N-representability conditions beyond T1 and T2: 4 electrons in 6 orbitals of AlB at 2.55 Å

AlB, with its nuclei 2.55 Å apart along z. We keep 4 electrons in 6 atom-centred combinations of RHF/cc-pVDZ orbitals, and freeze the other 14. They are 1 = s(B), 2 = px(Al), 3 = px(B), 4 = py(B), 5 = pz(B), 6 = pz(Al).

H = Σ h_pq E_pq + ½ Σ (pq|rs)(E_pq E_rs − δ_qr E_ps), where E_pq = a_p†a_q + b_p†b_q, and a and b annihilate up and down electrons. Our bounds are for this finite model, defined by these rounded integrals, with h_pq = h_qp, (pq|rs) = (qp|rs) = (rs|pq) and all others zero. All energies are in millihartree.
h11 = −1554, h22 = −768, h33 = −1287, h44 = −1330, h55 = −1321, h66 = −806, h15 = 36, h16 = −156, h23 = −29, h56 = 77
(11|11) = 483, (11|22) = 192, (11|33) = 442, (11|44) = 467, (11|55) = 471, (11|66) = 216, (22|22) = 304, (22|33) = 189, (22|44) = 184, (22|55) = 193, (22|66) = 281, (33|33) = 438, (33|44) = 414, (33|55) = 418, (33|66) = 205, (44|44) = 488, (44|55) = 442, (44|66) = 205, (55|55) = 499, (55|66) = 218, (66|66) = 324
(12|12) = 1, (13|13) = 91, (14|14) = 98, (15|15) = 97, (16|16) = 6, (23|23) = 4, (25|25) = 3, (26|26) = 20, (34|34) = 23, (35|35) = 23, (36|36) = 4, (45|45) = 25, (46|46) = 3, (56|56) = 5
(11|15) = −23, (11|16) = 17, (11|23) = −9, (11|56) = 10, (22|15) = −30, (22|16) = −9, (22|23) = −4, (22|56) = −7, (33|15) = −15, (33|16) = 16, (33|23) = −8, (33|56) = 9, (44|15) = −13, (44|16) = 17, (44|23) = −8, (44|56) = 11, (55|15) = −8, (55|16) = 19, (55|23) = −10, (55|56) = 13, (66|15) = −41, (66|16) = −10, (66|23) = −2, (66|56) = −12
(12|13) = −5, (12|25) = −1, (12|26) = −2, (12|35) = −1, (13|25) = −3, (13|26) = 9, (13|35) = −2, (13|36) = 9, (14|45) = −1, (14|46) = 7, (15|16) = 3, (15|23) = −5, (15|56) = 11, (16|23) = 2, (23|56) = −2, (24|34) = −1, (25|26) = 1, (25|35) = −2, (26|35) = −3, (26|36) = 4, (35|36) = −1

We want a narrow window on the energy E of the lowest singlet. What should we reach for if even the three-index conditions T1 and T2 aren't enough? The variational 2-RDM (two-electron reduced density matrix) lower bound, or bootstrap, is a semidefinite program. Its unknowns are the one- and two-body moments (expectation values), and it minimizes ⟨H⟩ under conditions that the true state meets. The moments that it finds, the minimizer, need not be those of any state. They can be taken real, and averaged over spin rotations and the changes of orbitals' signs that leave H unchanged. We start with the sum rules ⟨N⟩ = 4, ⟨E_pq N⟩ = 4⟨E_pq⟩ and ⟨S²⟩ = 0, and with ⟨O†O⟩ ≥ 0 for every O that removes two electrons (the P condition), adds two (Q) or moves one (G). Once we have added the three-index conditions, we set a target for the gap. At each step we try several further conditions, and keep the cheapest that meets the target, or else the cheapest that gains at least half as much as the best.

For orbital 1, say, n1 = E11, q1 = n1 − 1, S1 is its spin, and s1 and d1 project on single and double occupation. A configuration lists the number of electrons in each orbital. The upper bound comes from a trial state, here the lowest singlet eigenvector, at −3487.033. Its main configurations, with their weights rounded down, are 210010 31.4%, 201001 22.9%, 201010 15.6%, 101011 8.5%, 110011 7.4%, 210001 6.5%. Numbers are computed in floating point unless they are called proved. Proved bounds are rounded outwards. Unproved energies and gains can be off by 1 in their last digit, as we round them so that they add up. Working uses the printed numbers, an expectation value given without working uses the unrounded moments, and a 0 may be a small number rounded.

P, Q and G give −3504.407, which leaves a gap of 17.374. We show a few of the moments, rounded, in units of 10⁻³. We mostly pick ones that differ a lot from the trial state's, or that a test below depends on.
moment | meaning | trial state | minimizer
d4 | py(B) doubly occupied | 24 | 36
S2·S3 | spin correlation of px(Al) and px(B) | 0 | −114
S2·S4 | spin correlation of px(Al) and py(B) | 0 | −28
S2·S5 | spin correlation of px(Al) and pz(B) | −306 | −190
S5·S6 | spin correlation of pz(B) and pz(Al) | −6 | −85
E31² | a pair from s(B) to px(B) | −112 | −185
E51² | a pair from s(B) to pz(B) | −92 | −185
Against the trial state, the minimizer changes the terms of H that move no electrons by −0.55. Among the others, it saves most on moving a pair from s(B) to pz(B) (−9.06), then a pair from s(B) to px(B) (−6.61), then a pair from s(B) to py(B) (−5.28).

Erdahl's T1 condition is ⟨O†O + OO†⟩ ≥ 0 for any sum O of products of three annihilators. The three-body terms cancel. T2 is like T1, but for products of a creator followed by two annihilators. The negative eigenvalues of the whole T1 matrix, over spin orbitals, add up to −205 in those units, with most weight on products of the orbitals 135 (14%), 145 (13%), 134 (7%) and 112 (6%). Those of T2 add up to −2351, led by 2†14 (5%), 1†12 (4%), 1†15 (3%) and 2†13 (3%).

To find the numbered tests, we scan thousands of simple inequalities at the minimizer, and pick a few that it breaks, favouring short ones with a large estimated gain.

(1) The spin of px(Al) can couple to py(B) only while that holds one electron, and S2·S4 is −¾ in a singlet and ¼ in a triplet. So S2·S4 ≥ −¾ s4.
⟨¾ s4 + S2·S4⟩ = ¾(12) + (−28) = −19, which is impossible. The trial state gives 0.

(2) The spin of py(B) can't pair fully with px(Al) and pz(Al) at once. They have spin j ≤ 1, and its product with a spin ½ is at least −(j + 1)/2. So S4·(S2 + S6) ≥ −s4.
⟨s4 + S2·S4 + S4·S6⟩ = 12 + (−28) + 0 = −16, which is impossible. The trial state gives 0.

T2′ extends T2 by letting each of its two squares add its own single annihilators, on any of the same orbitals, to O.
Adding all of T1, which costs 2695, leaves 13.819. Adding all of T2′ as well, which costs 30201, leaves 0.787.

Step 1. Together they give −3487.820, which leaves a gap of 0.787. We set a target of 0.05. The unit is now 10⁻⁴.
moment | meaning | trial state | minimizer
S2·S3 | spin correlation of px(Al) and px(B) | 0 | −347
S2·S5 | spin correlation of px(Al) and pz(B) | −3059 | −2765
S5·S6 | spin correlation of pz(B) and pz(Al) | −64 | −256
E31² | a pair from s(B) to px(B) | −1125 | −1171
E51² | a pair from s(B) to pz(B) | −919 | −1001
Against the trial state, the minimizer changes the terms of H that move no electrons by −0.74. Among the others, it saves most on moving a pair from s(B) to pz(B) (−0.80), then a pair from s(B) to px(B) (−0.42), then two electrons from px(Al) and pz(B) to px(B) and pz(Al) (−0.35).

We can ask that a few orbitals have a positive reduced density matrix, with only the electron numbers and spins that the other orbitals can complete. Its higher moments are new unknowns, shared with any other condition on those orbitals.
A condition's cost is its number of Lagrange multipliers: one for an equation or inequality, and r(r + 1)/2 for each spin block with r rows, which makes 2034 for P, Q and G. Its least eigenvalue is that of its matrix at the current minimizer, in the moments' units, with a row for each distinct product of operators. Its gain is the rise in the bound when we add it and solve again. A density matrix has a row for each allowed state. Higher moments are chosen to make the least eigenvalue as large as possible, even where kept conditions share them.
To search for good orbitals for a type and size of condition, we find its least eigenvalue on up to 20 sets, and try those where it is lowest. Other candidates may just take the orbitals of a numbered test.
condition | cost | least eigenvalue | gain
density matrix of {1,2,3} | 91 | −2.2 | 0.045
density matrix of {1,2,3,4} | 507 | −1.4 | 0.051
density matrix of {1,2,3,5} | 507 | −1.7 | 0.063
density matrix of {1,2,3,6} | 507 | −1.8 | 0.282
density matrices of all triples | 1820 | −2.3 | 0.094
We keep the density matrix of {1,2,3,6}, and the gap falls to 0.505.

Step 2.
moment | meaning | trial state | minimizer
q2q3 | excess electrons in px(Al) times excess electrons in px(B) | 0 | 206
S2·S3 | spin correlation of px(Al) and px(B) | 0 | −199
S5·S6 | spin correlation of pz(B) and pz(Al) | −64 | −205
E31² | a pair from s(B) to px(B) | −1125 | −1151
E51² | a pair from s(B) to pz(B) | −919 | −958

The Brillouin conditions are ⟨[H, E_pq]⟩ = 0, which holds in any eigenstate.
condition | cost | least eigenvalue | gain
Brillouin conditions | 15 | – | 0.001
density matrix of {1,5,6} | 91 | −0.29 | 0.026
density matrix of {1,2,5,6} | 507 | −0.79 | 0.371
density matrix of {1,3,5,6} | 507 | −0.50 | 0.237
density matrix of {2,3,5,6} | 507 | −0.52 | 0.212
density matrices of all triples | 1820 | −0.29 | 0.029
We keep the density matrix of {1,2,5,6}, and the gap falls to 0.134.

Step 3. The unit is now 10⁻⁵.
moment | meaning | trial state | minimizer
d4 | py(B) doubly occupied | 2365 | 2387
S2·S3 | spin correlation of px(Al) and px(B) | 0 | −612
S3·S4 | spin correlation of px(B) and py(B) | 0 | 16
S5·S6 | spin correlation of pz(B) and pz(Al) | −637 | −989
E51² | a pair from s(B) to pz(B) | −9188 | −9341

(3) W = 2 S2·S4 + S4·S6 vanishes unless py(B) has an unpaired electron. If only orbital 2 has one too, W ≥ −3/2, and if only 6 has, W ≥ −¾. If both have, W is ¾ in the quartet and −¾ ± ½√3 in the doublets. So, rounding down, W ≥ −(13/8) s4.
⟨(13/8) s4 + 2 S2·S4 + S4·S6⟩ = (13/8)(53) + 2(−35) + (−33) ≈ −16.9, which is impossible. The trial state gives 0.

(4) The spin of px(B) can couple to py(B) only while that holds one electron. So S3·S4 ≤ ¼ s4.
⟨¼ s4 − S3·S4⟩ = ¼(53) − 16 = −2.75, which is impossible. The trial state gives 0.

condition | cost | least eigenvalue | gain
(4) for every choice of orbitals | 30 | – | 0.000
density matrix of {1,3,4} | 91 | −1.8 | 0.003
density matrix of {2,4,6} | 91 | −0.94 | 0.003
density matrix of {1,3,4,5} | 507 | −1.3 | 0.022
density matrix of {1,3,4,6} | 507 | −1.4 | 0.018
density matrix of {1,3,5,6} | 507 | −0.91 | 0.007
density matrix of {2,3,5,6} | 507 | −2.1 | 0.107
The last addition has cut the gain of the density matrix of {1,3,5,6} from 0.237 to 0.007. We keep the density matrix of {2,3,5,6}, and the gap falls to 0.027.

These three additions cost 1521, and meet the target. Leaving out each addition in turn would lose 0.128, 0.266 and 0.107. With our additions but without T2′, the gap would be 1.570.

For the conditions that we kept, the Lagrange multipliers write H as a constant plus terms with nonnegative expectation values (a sum-of-squares certificate, too long to print). Rounding them and the trial state, checking in exact arithmetic and rounding the result outwards proves −3487.061 ≤ E ≤ −3487.033.
Evaluating the certificate in the trial state shows where the remaining gap is, rounded so as to add up: 0.020 in all of T2′, 0.002 in the density matrix of {1,2,3,6}, 0.002 in the density matrix of {1,2,5,6} and 0.003 in the density matrix of {2,3,5,6}. The other conditions have under 0.001 each.